One electron on the bare nuclei of C₃H₄O₂ (SMILES O=CC1CO1)

The 9 nuclei of C₃H₄O₂ are fixed by this idealized Z-matrix, in bohr and degrees:
O1
C2 O1 2.3
C3 C2 2.8 O1 121
C4 C3 2.85 C2 120 O1 90
O5 C4 2.7 C3 58 C2 100
H6 C2 2.1 O1 122 C3 180
H7 C3 2.05 C2 116 O1 −60
H8 C4 2.05 C3 118 O5 105
H9 C4 2.05 C3 119 O5 −105
One nonrelativistic electron in ℝ³ has H = −½Δ − Σ Zᵢ/rᵢ in atomic units. We enclose the deepest levels of this ion, C₃H₄O₂³⁷⁺.

Bounds are rounded outwards (lower ones down, upper ones up). Percentages come from the printed numbers.

Near a nucleus Z, the other 8 attract by Φ + U₁ + U₂ + …, where the multipole Uₗ has the angular mean square (Mₗrˡ)²/(2l+1), so M₁ is the field. Its 1s level should be near e = −Z²/2 − Φ. Distances are shown rounded, but all sums use them unrounded.
O1: Φ = 6/2.3 + 6/4.45 + 6/6.26 + 8/6.66 + 1/3.85 + 1/5.24 + 1/7.81 + 1/6.33 ≈ 6.854, so e ≈ −38.854. The fields, 1.1 from C2, 0.30 from C3, 0.18 from O5, 0.15 from C4 and 4 more, combine to M₁ = 1.81; M₂ = 0.580 and M₃ = 0.222.
C2: Φ = 8/2.3 + 6/2.8 + 6/4.89 + 8/4.58 + 1/2.1 + 1/4.13 + 1/6.65 + 1/5.28 ≈ 9.651, so e ≈ −27.651. The fields, 1.5 from O1, 0.77 from C3, 0.38 from O5, 0.25 from C4 and 4 more, combine to M₁ = 1.08; M₂ = 0.743 and M₃ = 0.372.
C3: Φ = 8/4.45 + 6/2.8 + 6/2.85 + 8/2.69 + 1/4.19 + 1/2.05 + 1/4.22 + 1/4.24 ≈ 10.216, so e ≈ −28.216. The fields, 1.1 from O5, 0.77 from C2, 0.74 from C4, 0.40 from O1 and 4 more, combine to M₁ = 1.18; M₂ = 0.487 and M₃ = 0.276.
C4: Φ = 8/6.26 + 6/4.89 + 6/2.85 + 8/2.7 + 1/6.03 + 1/4.20 + 2×1/2.05 ≈ 8.951, so e ≈ −26.951. The fields, 1.1 from O5, 0.74 from C3, 0.25 from C2, 0.24 from H8 and 4 more, combine to M₁ = 1.71; M₂ = 0.431 and M₃ = 0.228.
O5: Φ = 8/6.66 + 6/4.58 + 6/2.69 + 6/2.7 + 1/4.93 + 1/4.12 + 1/4.05 + 1/4.06 ≈ 7.899, so e ≈ −39.899. The fields, 0.83 from C3, 0.82 from C4, 0.29 from C2, 0.18 from O1 and 4 more, combine to M₁ = 1.87; M₂ = 0.412 and M₃ = 0.120.

Cutting space into disjoint balls and their exterior, with Neumann conditions, lowers every level. For a nucleus alone in a ball of radius d, the slopes of hydrogen's regular s and p solutions at Zd give floors, in units of Z²: O (d = 1) has its first two levels above −0.501×64 and −0.159×64; C (d = 0.9) has its first two levels above −0.504×36 and −0.183×36; H (d = 0.6) has no level under −2.557. In O5's ball the others attract by at most Σ Z/(distance − 1) ≈ 8/5.66 + 6/3.58 + 6/1.69 + 6/1.7 + 1/3.93 + 1/3.12 + 1/3.05 + 1/3.06, which rounds up to 11.4. The exterior's potential is harmonic, so it is lowest on some ball's surface. For each ball, here are that attraction, the floors under its first two levels, and the floor under the potential on its surface.
ball | others | first | second | surface
O1 | 9.9 | −42.0 | −20.1 | −17.9
C2 | 14.1 | −32.3 | −20.7 | −20.8
C3 | 14.8 | −33.0 | −21.4 | −21.5
C4 | 12.8 | −31.0 | −19.4 | −19.5
O5 | 11.4 | −43.5 | −21.6 | −19.4
H7 (the worst H) | 12.2 | −14.8 | – | −13.9
So at most 5 levels lie under ρ = −21.6, set by O5's second level, and the ground energy is at least −43.5, against −722 for the united atom.

With that count, Temple's lower bound lies about σ²/(−21.6 − e) under the energy of a trial function with variance σ². A plain 1s has σ² ≈ M₁²/Z² + 9M₂²/2Z⁴ + 45M₃²/Z⁶. The factor 1 + Σ Uₗ(1/(lZ²) + r/((l+1)Z)), over l ≤ L, cancels those multipoles and gains about 9M₁²/4Z⁴ + 15M₂²/2Z⁶ + 525M₃²/8Z⁸.
O1: σ² ≈ 1.81²/64 + 0.580²/910 + 0.222²/5825 ≈ 0.052, and with every remainder bounded it is at most 0.052, costing 0.052/17.3 = 0.0030. Polarizing gains 0.0018 + 9.6×10⁻⁶ + 1.9×10⁻⁷, and leaves σ² ≤ 0.00053, 4.0×10⁻⁵, 2.7×10⁻⁵ for L = 1, 2, 3.
C2: σ² ≈ 1.08²/36 + 0.743²/288 + 0.372²/1037 ≈ 0.034, and with every remainder bounded it is at most 0.035, costing 0.035/6.05 = 0.0058. Polarizing gains 0.0020 + 8.9×10⁻⁵ + 5.4×10⁻⁶, and leaves σ² ≤ 0.0023, 0.00027, 7.6×10⁻⁵ for L = 1, 2, 3.
C3: σ² ≈ 1.18²/36 + 0.487²/288 + 0.276²/1037 ≈ 0.040, and with every remainder bounded it is at most 0.041, costing 0.041/6.62 = 0.0062. Polarizing gains 0.0024 + 3.8×10⁻⁵ + 3.0×10⁻⁶, and leaves σ² ≤ 0.0011, 0.00016, 6.4×10⁻⁵ for L = 1, 2, 3.
C4: σ² ≈ 1.71²/36 + 0.431²/288 + 0.228²/1037 ≈ 0.082, and with every remainder bounded it is at most 0.083, costing 0.083/5.35 = 0.016. Polarizing gains 0.0051 + 3.0×10⁻⁵ + 2.0×10⁻⁶, and leaves σ² ≤ 0.0015, 0.00032, 0.00025 for L = 1, 2, 3.
O5: σ² ≈ 1.87²/64 + 0.412²/910 + 0.120²/5825 ≈ 0.055, and with every remainder bounded it is at most 0.055, costing 0.055/18.3 = 0.0030. Polarizing gains 0.0019 + 4.9×10⁻⁶ + 5.6×10⁻⁸, and leaves σ² ≤ 0.00031, 3.2×10⁻⁵, 2.8×10⁻⁵ for L = 1, 2, 3.

Lehmann's method treats the 5 functions together: if (H−λ)(H−ρ) is negative on the span of m of them, m levels lie between λ and ρ. Terms between sites are bounded by Cauchy–Schwarz. This and Ritz's upper bounds take 0.6 s of interval arithmetic. The table has each level's enclosure without polarization, its widths before rounding as L grows, and the best enclosure.
level | near | L=0 | widths at L=1, 2, 3 | best | width/Φ
1 | O5 | [−39.9024, −39.8993] | 2×10⁻⁵, 2×10⁻⁶, 1×10⁻⁶ | [−39.901271, −39.901269] | 3×10⁻⁵%
2 | O1 | [−38.8573, −38.8542] | 3×10⁻⁵, 2×10⁻⁶, 1×10⁻⁶ | [−38.856059, −38.856057] | 3×10⁻⁵%
3 | C3 | [−28.2224, −28.2162] | 0.0002, 2×10⁻⁵, 1×10⁻⁵ | [−28.218774, −28.218763] | 0.0001%
4 | C2 | [−27.6566, −27.6507] | 0.0004, 4×10⁻⁵, 1×10⁻⁵ | [−27.65294, −27.65291] | 0.0003%
5 | C4 | [−26.967, −26.950] | 0.0003, 5×10⁻⁵, 4×10⁻⁵ | [−26.95614, −26.95609] | 0.0006%

The O levels spread over at least 1.04, from O5 up to O1. The C levels spread over at least 1.26, from C3 up to C4. To more digits C4's e is in [−26.9509354, −26.9509353], so level 5 lies between 0.00515 and 0.00521 below it. The balls' −43.5 was 9.0% too low.